Ground-state energy of soft matter in 4 dimensions with the flat-topped repulsion exp(−(r/1.15)⁸)

Identical classical particles lie in 4 dimensions at mean density 1, with the pair energy v(r) = exp(−(r/1.15)⁸). They may coincide. Bound e₀, the infimum of the energy per particle e over all periodic configurations, with any cell and any number of particles in it.

Bounds are rounded outwards (lower ones down, upper ones up). Unless stated otherwise, gaps come from the printed bounds, and shares of the gap are rounded so that they add up.

Poisson summation gives, for any smooth and rapidly falling radial h,
e = [ĥ(0) − h(0)]/2 + ½ Σ n (v − h)(r) + ½ Σ m ĥ(k),
where n is the mean number of partners at distance r, m ≥ 0 is the Bragg intensity at |k| > 0 (1 for each reciprocal vector of a lattice), and transforms use exp(−2πik·x). The first term is Cohn and Kumar's bound if h ≤ v and ĥ ≥ 0. Numerically v̂(0) = 7.649, and v̂ dips to −0.32 at k = 0.89, so h = v isn't allowed. The D₄ crystal has its first Bragg shell at 1.189, and putting that at the dip would take (1.189/0.89)⁴ = 3.2 particles per site.

The best trial crystal from a wider scan, and four of its rivals, with each pair on a site costing v(0) = 1. Both v and e use the unrounded r, and e covers all shells, with the tail bounded.
crystal | per site | first three r (n) on other sites | v(r) | e, at most
D₄ | 2 | 1.414 (48), 2 (48), 2.449 (192) | 0.00535, <10⁻¹², <10⁻¹² | 0.6285
A₄ | 2 | 1.375 (40), 1.945 (60), 2.382 (120) | 0.0152, <10⁻¹², <10⁻¹² | 0.805
D₄ | 3 | 1.565 (72), 2.213 (72), 2.711 (288) | 7.74×10⁻⁶, <10⁻¹², <10⁻¹² | 1.001
A₄ | 3 | 1.522 (60), 2.152 (90), 2.636 (180) | 8.15×10⁻⁵, <10⁻¹², <10⁻¹² | 1.003
A₄* | 3 | 1.439 (30), 1.763 (60), 2.276 (60) | 0.00242, <10⁻¹², <10⁻¹² | 1.037

A certificate of degree 3. With x = 0.8πr² and y = πk²/0.8, the transform takes x, x², x³ times e⁻ˣ to 2 − y, 6 − 6y + y², 24 − 36y + 12y² − y³ times 0.8^(−2) e⁻ʸ. So
h = (0.998 + 0.05382x + 0.2256x² − 0.04934x³) e⁻ˣ has
ĥ = 0.8^(−2) (1.27508 + 0.36882y − 0.36648y² + 0.04934y³) e⁻ʸ.
Interval arithmetic proves h ≤ v and ĥ ≥ 0. It's nearly tight at r = 0 (v = 1.000, h = 0.9980), r = 1.44 (v = 0.002372, h = 0.002301) and k = 1.05 (ĥ = 0.00013). With ĥ(0) = 1.9923 it gives e₀ ≥ 0.49.

Higher degrees, verified in the same way, with the best of five widths. Gaps are relative to the upper bound. The shells (uncertified) are the first with a weight over 0.001 in the relaxed optimum, the cheapest n, m ≥ 0 that obey Poisson's formula to that degree. No configuration need have them.
degree | x/πr² | r (n) | k (m) | lower bound | gap | seconds (for that width)
3 | 0.8 | 0 (0.86), 1.439 (58.2) | 1.053 (31) | 0.501 | 20% | 0.02
7 | 0.8 | 0 (0.96), 1.429 (53.1), 2.325 (233) | 1.021 (27.1), 1.648 (106) | 0.5698 | 9.3% | 0.04
15 | 0.5 | 0 (0.97), 1.426 (52.1), 2.243 (153) | 1.016 (26.5), 1.599 (78.2) | 0.5812 | 7.5% | 0.06
27 | 0.8 | 0 (0.97), 1.426 (52.1), 2.24 (149) | 1.016 (26.4), 1.596 (75.8) | 0.5817 | 7.4% | 0.09
41 | 1 | 0 (0.97), 1.426 (52.1), 2.24 (149) | 1.016 (26.4), 1.596 (75.7) | 0.5817 | 7.4% | 0.2
So 0.5817 ≤ e₀ ≤ 0.6285.

The gap, from unrounded values, shell by shell in the best trial state:
shell | n or m | share of gap
r = 0 | 1 | under 0.1%
r = 1.414 | 48 | 9.2%
r = 2 | 48 | 41.6%
k = 1 | 24 | 4.4%
k = 1.414 | 24 | 31.9%
k = 1.732 | 96 | 5.7%
Farther shells supply 7.2%.

The last h also proves e₀ ≥ 1.0817ρ − 0.5 at every density ρ. If no two particles are closer than r₀, h ≤ v is only needed beyond it, and degree 41 gives e ≥ 0.5911 for r₀ = 0.1, e ≥ 0.6207 for r₀ = 0.2 and e ≥ 0.6752 for r₀ = 0.3. So no configuration that keeps all particles 0.3 apart can reach e₀.